Ising model on the square lattice, with J₁, J₂, J₄, J₅, J₆ and h

The infinite square lattice consists of the integer points (x, y), with metric R² = x² + y². Each site has a spin σ = ±1, and H = Σ J σᵢσⱼ − Σ h σᵢ, counting each pair once, with couplings labelled by symmetry class.

class | R² | example | pairs per site
1 | 1 | (0,0) to (1,0) | 2
2 | 2 | (0,0) to (1,1) | 2
4 | 5 | (0,0) to (2,1) | 4
5 | 8 | (0,0) to (2,2) | 2
6 | 9 | (0,0) to (3,0) | 2

Bound the ground-state energy per site, E₀, for (J₁, J₂, J₄, J₅, J₆, h) = (4, 4, 1, 2, 2, 24), (6, 1, 1, −1, 1, 33), (5, 3, 1, 1, 1, 38), (6, 5, −4, 3, 5, 30) and (3, 1, 1, 1, −1, 18).

With spatial averages M = ⟨σ⟩ and C = ⟨σᵢσⱼ⟩, the energy per site is E = 2J₁C₁ + 2J₂C₂ + 4J₄C₄ + 2J₅C₅ + 2J₆C₆ − hM. An inequality that holds in every state of a small cluster can be averaged over all the cluster's symmetry images. That makes it a linear constraint on these moments in any configuration, periodic or not. Below, a, b, c, … are the values on a cluster's sites, in order, and brackets give the classes of their pairs. Each step adds a constraint that the last optimum violates, and minimizes E again. The steps were picked from a wider search, with the final certificate known.

For (4, 4, 1, 2, 2, 24), E = −24M + 8C₁ + 8C₂ + 4C₄ + 4C₅ + 4C₆. Term by term, E ≥ −52 at the moments (M, C₁, C₂, C₄, C₅, C₆) = (1, −1, −1, −1, −1, −1).
On the pair a (0,0), b (1,1) [in class 2], L₁ = ⟨(1−a)(1−b)⟩ = 1 − 2M + C₂ ≥ 0. It was −2 at the last optimum; now linear programming gives E ≥ −36 at (1, −1, 1, −1, −1, −1).
On (0,0), (3,0) [in class 6], L₂ = ⟨(1−a)(1−b)⟩ = 1 − 2M + C₆ ≥ 0. It was −2; now E ≥ −28 at (1, −1, 1, −1, −1, 1).
On (0,0), (2,2) [in class 5], L₃ = ⟨(1−a)(1−b)⟩ = 1 − 2M + C₅ ≥ 0. It was −2, but (0, −1, −1, −1, −1, −1) still reaches −28.
On the right triangle a (0,0), b (1,0), c (0,1) [ab, ac in class 1; bc in 2], ⟨(a+b+c)²⟩ = 3 + 4C₁ + 2C₂ ≥ 1, as the sum is odd, so L₄ = 1 + 2C₁ + C₂ ≥ 0. It was −2; now E ≥ −20 at (1, −1, 1, −1, 1, 1).
On (0,0), (2,1) [in class 4], L₅ = ⟨(1−a)(1−b)⟩ = 1 − 2M + C₄ ≥ 0. It was −2, but (0, 0, −1, −1, −1, −1) still reaches −20.
On (0,0), (1,1), (2,2) [ab, bc in 2; ac in 5], (a+b+c)² ≥ 1 gives L₆ = 1 + 2C₂ + C₅ ≥ 0. It was −2; now E ≥ −52/3 at (1/3, −1/3, −1/3, −1/3, −1/3, −1/3).
On a (0,−1), b (0,0), c (1,0), d (2,1) [ab, bc in 1; ac, cd in 2; bd in 4; ad in 5], ⟨(a+b+c+d−1)²⟩ = 5 − 8M + 4C₁ + 4C₂ + 2C₄ + 2C₅ ≥ 1, so L₇ = 2 − 4M + 2C₁ + 2C₂ + C₄ + C₅ ≥ 0. It was −4/3; now E ≥ −12 at (1, −1, 1, 1, 1, 1).
The certificate is E + 12 = 4L₂ + 4L₇, in which no term is negative. From above, a search of periodic cells suggests σ = −1 only where 3x + y ≡ 0, 1 mod 6 (6-site cell). Per cell 6 of 12, 8 of 12, 8 of 24, 8 of 12 and 8 of 12 pairs are antiparallel, and the moments are (1/3, 0, −1/3, 1/3, −1/3, −1/3), so E₀ = −12.
Relative to the ordering energy (a uniformly random configuration’s energy minus this one’s), 12, the gap went 333%, 200%, 133%, 133%, 67%, 67%, 44%, 0, and dropping one constraint reopens it to 67% (L₂) or 44% (L₇). The simpler choice of σ = −1 only where 2x + y ≡ 0 mod 4 (4-site cell) has moments (1/2, 0, 0, 1/2, 0, 0), so the certificate's nonzero term is L₇ = 1/2, and it lies 4·(1/2) = 2 above the lower bound.

For (6, 1, 1, −1, 1, 33), E = −33M + 12C₁ + 2C₂ + 4C₄ − 2C₅ + 2C₆. With L₁ to L₇, E ≥ −39 at (1, −1, 1, 1, 1, 1).
On (0,0), (1,0) [in class 1], L₈ = ⟨(1−a)(1−b)⟩ = 1 − 2M + C₁ ≥ 0. It was −2; now E ≥ −59/3 at (1/3, −1/3, −1/3, −1/3, 1, −1/3).
On a (−1,−1), b (0,0), c (1,0), d (0,1) [bc, bd in 1; ab, cd in 2; ac, ad in 4], ⟨(a+b+c+d−1)²⟩ = 5 − 8M + 4C₁ + 4C₂ + 4C₄ ≥ 1, so L₉ = 1 − 2M + C₁ + C₂ + C₄ ≥ 0. It was −2/3; now E ≥ −37/2 at (1/2, 0, 0, 0, 1, 0).
The certificate is E + 37/2 = (1/4)L₁ + 2L₂ + (9/4)L₅ + (41/4)L₈ + (7/4)L₉ + 2(1 − C₅). Take σ = −1 only at (0,0), with periods (2,0), (0,2) (4-site 2×2 cell). Per cell 4 of 8, 4 of 8, 8 of 16, 0 of 8 and 4 of 8 pairs are antiparallel, which matches the optimum, so E₀ = −37/2.
Relative to the ordering energy, 37/2, the gap went 111%, 6.3%, 0, and dropping one constraint reopens it to 2.7% (L₁), 11% (L₂), 24% (L₅), 111% (L₈) or 6.3% (L₉). For general couplings the multipliers are (4J₂ + h − 4J₁ − 8J₄ − 4J₆)/4 on L₁, 2J₆ on L₂, (8J₄ + h − 4J₁ − 4J₂ − 4J₆)/4 on L₅, (4J₁ − 4J₂ − 8J₄ − 4J₆ + h)/4 on L₈, (4J₁ + 4J₂ + 8J₄ + 4J₆ − h)/4 on L₉ and −2J₅ on (1 − C₅). Varying h alone, the proof holds for 32 ≤ h ≤ 40. Below 32 the structure is beaten by σ = −1 only where x + y ≡ 0 mod 2 (2-site √2×√2 cell), with moments (0, −1, 1, −1, 1, −1). Above 40 it is beaten by σ = +1 everywhere, with moments (1, 1, 1, 1, 1, 1).

For (5, 3, 1, 1, 1, 38), E = −38M + 10C₁ + 6C₂ + 4C₄ + 2C₅ + 2C₆. With L₁ to L₉, E ≥ −19 at (1/2, 0, 0, 0, 0, 0).
On a (1,0), b (2,0), c (0,1), d (1,1), e (0,2) [ab, ad, cd, ce in 1; ac, bd, de in 2; ae, bc in 4; be in 5], ⟨(a+b+c+d+e−2)²⟩ = 9 − 20M + 8C₁ + 6C₂ + 4C₄ + 2C₅ ≥ 1, so L₁₀ = 4 − 10M + 4C₁ + 3C₂ + 2C₄ + C₅ ≥ 0. It was −1; now E ≥ −18 at (3/5, 1/5, 1/5, 1/5, 1/5, 1/5).
On a (0,−1), b (1,0), c (2,0), d (1,1), e (2,1), f (0,2) [bc, bd, ce, de in 1; ab, be, cd, df in 2; ac, ad, bf, ef in 4; ae, cf in 5; af in 6], ⟨(a+b+c+d+e+f−3)²⟩ = 15 − 36M + 8C₁ + 8C₂ + 8C₄ + 4C₅ + 2C₆ ≥ 1, so L₁₁ = 7 − 18M + 4C₁ + 4C₂ + 4C₄ + 2C₅ + C₆ ≥ 0. It was −4/5; now E ≥ −52/3 at (2/3, 1/3, 1/3, 1/3, 1/3, 1/3).
The certificate is E + 52/3 = (8/3)L₁ + (7/6)L₂ + (1/3)L₃ + (2/3)L₅ + (20/3)L₈ + (5/6)L₁₁. Take σ = −1 only where 3x + y ≡ 0 mod 6 (6-site cell). Per cell 4 of 12, 4 of 12, 8 of 24, 4 of 12 and 4 of 12 pairs are antiparallel, which matches the optimum, so E₀ = −52/3.
Relative to the ordering energy, 52/3, the gap went 9.6%, 3.8%, 0, and dropping one constraint reopens it to 15% (L₁), 11% (L₂), 3.8% (L₃), 3.8% (L₅), 38% (L₈) or 3.8% (L₁₁). For general couplings the multipliers are (2J₂ + h − 4J₁ − 8J₄ − 4J₅ − 4J₆)/3 on L₁, (20J₆ + h − 4J₁ − 4J₂ − 8J₄ − 4J₅)/12 on L₂, (8J₅ + h − 4J₁ − 4J₂ − 8J₄ − 4J₆)/6 on L₃, (4J₄ + h − 4J₁ − 4J₂ − 4J₅ − 4J₆)/3 on L₅, (2J₁ − 4J₂ − 8J₄ − 4J₅ − 4J₆ + h)/3 on L₈ and (4J₁ + 4J₂ + 8J₄ + 4J₅ + 4J₆ − h)/12 on L₁₁. Varying h alone, the proof holds for 36 ≤ h ≤ 48. Below 36 the structure is beaten by σ = −1 only at (0,0), with periods (2,0), (0,2) (4-site 2×2 cell), with moments (1/2, 0, 0, 0, 1, 0). Above 48 it is beaten by σ = +1 everywhere, with moments (1, 1, 1, 1, 1, 1).

For (6, 5, −4, 3, 5, 30), E = −30M + 12C₁ + 10C₂ − 16C₄ + 6C₅ + 10C₆. With L₁ to L₁₁, E ≥ −116/3 at (1/3, −1/3, −1/3, 1, −1/3, −1/3).
On (0,0), (2,1), (1,2) [bc in 2; ab, ac in 4], (b+c−a)² ≥ 1 gives L₁₂ = 1 + C₂ − 2C₄ ≥ 0. It was −4/3; now E ≥ −34 at (0, −1, 1, 1, −1, −1).
On (0,0), (3,0), (1,1) [ac in 2; bc in 4; ab in 6], (a+b−c)² ≥ 1 gives L₁₃ = 1 − C₂ − C₄ + C₆ ≥ 0. It was −2; now E ≥ −59/2 at (1/4, −1/2, 0, 1/2, −1/2, −1/2).
On the square a (0,0), b (1,0), c (0,1), d (1,1) [ab, ac, bd, cd in 1; ad, bc in 2], ⟨(a+b+c+d−1)²⟩ = 5 − 8M + 8C₁ + 4C₂ ≥ 1, so L₁₄ = 1 − 2M + 2C₁ + C₂ ≥ 0. It was −1/2; now E ≥ −192/7 at (1/7, −2/7, −1/7, 3/7, −5/7, −5/7).
On a (−1,−1), b (2,−1), c (0,0), d (1,0), e (0,1), f (1,1), g (−1,2), k (2,2), add these lines, whose means follow the arrows:
  −(a + b + c + d + e + f + g + k) → −8M
  cd + ce + df + ef → 4C₁
  2(cf + de) − (ac + bd + eg + fk) → 0, in class 2
  −(ad + ae + bc + bf + cg + dk + ek + fg) → −8C₄
  ab + ag + bk + gk → 4C₆
Over 2⁸ states the least sum is −8, so L₁₅ = 2 − 2M + C₁ − 2C₄ + C₆ ≥ 0. It was −1/7; now E ≥ −132/5 at (1/5, −1/5, −1/5, 2/5, −3/5, −3/5).
The certificate is E + 132/5 = (14/5)L₂ + (13/5)L₃ + (17/5)L₆ + (4/5)L₁₂ + (12/5)L₁₄ + (36/5)L₁₅. Take σ = −1 only where 5x + 2y ≡ 0, 1, 2, 3 mod 10 (10-site cell). Per cell 12 of 20, 12 of 20, 12 of 40, 16 of 20 and 16 of 20 pairs are antiparallel, which matches the optimum, so E₀ = −132/5.
Relative to the ordering energy, 132/5, the gap went 46%, 29%, 12%, 3.9%, 0, and dropping one constraint reopens it to 3.6% (L₂), 5.1% (L₃), 8.6% (L₆), 1.0% (L₁₂), 1.4% (L₁₄) or 3.9% (L₁₅). As C₅ = −3/5 − (4/5)L₂ + (2/5)L₃ + (3/5)L₆ − (4/5)L₁₂ − (2/5)L₁₄ + (4/5)L₁₅, any configuration within ε of E₀ has −3/5 − ε ≤ C₅ ≤ −3/5 + (3/17)ε.

For (3, 1, 1, 1, −1, 18), E = −18M + 6C₁ + 2C₂ + 4C₄ + 2C₅ − 2C₆. With L₁ to L₁₅, E ≥ −12 at (0, −1, 1, −1, −1, 1).
On (0,0), (1,0), (2,2) [ab in 1; bc in 4; ac in 5], (a+b+c)² ≥ 1 gives L₁₆ = 1 + C₁ + C₄ + C₅ ≥ 0. It was −2; now E ≥ −98/9 at (1/3, −1/3, 5/9, −1/3, −1/3, 1).
On a (−1,−1), b (0,−1), c (−1,0), d (0,0), e (1,0), f (2,0), g (0,1), k (1,1), add:
  −c − 3f − 4(a + b + d + e + g + k) → −28M
  2ef + ab + ac + bd + cd + de + dg + ek + gk → 10C₁
  ad + be + dk + eg − (bc + cg) → 2C₂
  2(bf + fg) + ae + ag + bk + ck → 8C₄
  ak → C₅
  −3cf → −3C₆
  bg − ce → 0, in a further class 3, with R² = 4
Over 2⁸ states the least sum is −14, so L₁₇ = 14 − 28M + 10C₁ + 2C₂ + 8C₄ + C₅ − 3C₆ ≥ 0. It was −32/9; now E ≥ −66/7 at (3/7, −1/7, 1/7, 2/7, −1/7, 1).
On a (0,−1), b (1,−1), c (−1,0), d (0,0), e (1,0), f (2,0), g (−1,1), k (0,1), l (0,2), add:
  −2(a + c + f + l) − 4(b + d + e + g + k) → −28M
  ab + ad + be + cd + cg + de + dk + ef + gk + kl → 10C₁
  ae + bd + bf + ck + dg + ek + gl → 7C₂
  bk + eg → 2C₄
  bg + fl → 2C₅
  −(al + cf) → −2C₆
Over 2⁹ states the least sum is −13, so L₁₈ = 13 − 28M + 10C₁ + 7C₂ + 2C₄ + 2C₅ − 2C₆ ≥ 0. It was −8/7, but (11/35, −9/35, 1/7, 2/35, −13/35, 1) still reaches −66/7.
On (0,0), (3,0), (1,2) [ac in 4; bc in 5; ab in 6], (b+c−a)² ≥ 1 gives L₁₉ = 1 − C₄ + C₅ − C₆ ≥ 0. It was −3/7; now E ≥ −102/11 at (5/11, 3/11, −1/11, −1/11, −1/11, 1).
On a (0,−1), b (−1,0), c (0,0), d (2,0), e (1,1), f (2,1), g (0,2), k (1,2), add:
  −(d + g) − 2(a + b) − 3(c + e + f + k) → −18M
  ac + bc + df + ef + ek + gk → 6C₁
  ce + fk − ab → C₂
  ad + ae + be + bg + cf + ck → 6C₄
  af + bk → 2C₅
  −(ag + bd) → −2C₆
Over 2⁸ states the least sum is −9, so L₂₀ = 9 − 18M + 6C₁ + C₂ + 6C₄ + 2C₅ − 2C₆ ≥ 0. It was −4/11; now E ≥ −82/9 at (5/9, 1/3, 1/9, 1/9, 1/9, 1).
The certificate is E + 82/9 = (1/3)L₃ + (7/45)L₁₇ + (8/45)L₁₈ + (4/15)L₁₉ + (4/9)L₂₀ + (1/45)(1 − C₆). Take σ = −1 only at (0,0), (0,2), with periods (3,0), (0,3) (9-site 3×3 cell). Per cell 6 of 18, 8 of 18, 16 of 36, 8 of 18 and 0 of 18 pairs are antiparallel, which matches the optimum, so E₀ = −82/9.
Relative to the ordering energy, 82/9, the gap went 32%, 20%, 3.5%, 3.5%, 1.8%, 0, and dropping one constraint reopens it to 0.98% (L₃), 0.98% (L₁₇), 1.5% (L₁₈), 0.98% (L₁₉) or 1.8% (L₂₀). The simpler choice of σ = −1 only where 3x + 2y ≡ 0 mod 6 (6-site cell) has moments (2/3, 1/3, 1/3, 1/3, 1/3, 2/3), so the certificate's nonzero terms are L₁₇ = 1/3, L₁₉ = 1/3, L₂₀ = 2/3 and 1 − C₆ = 1/3, and it lies (7/45)·(1/3) + (4/15)·(1/3) + (4/9)·(2/3) + (1/45)·(1/3) = 4/9 above the lower bound.

The searches whose results were kept took 1 s.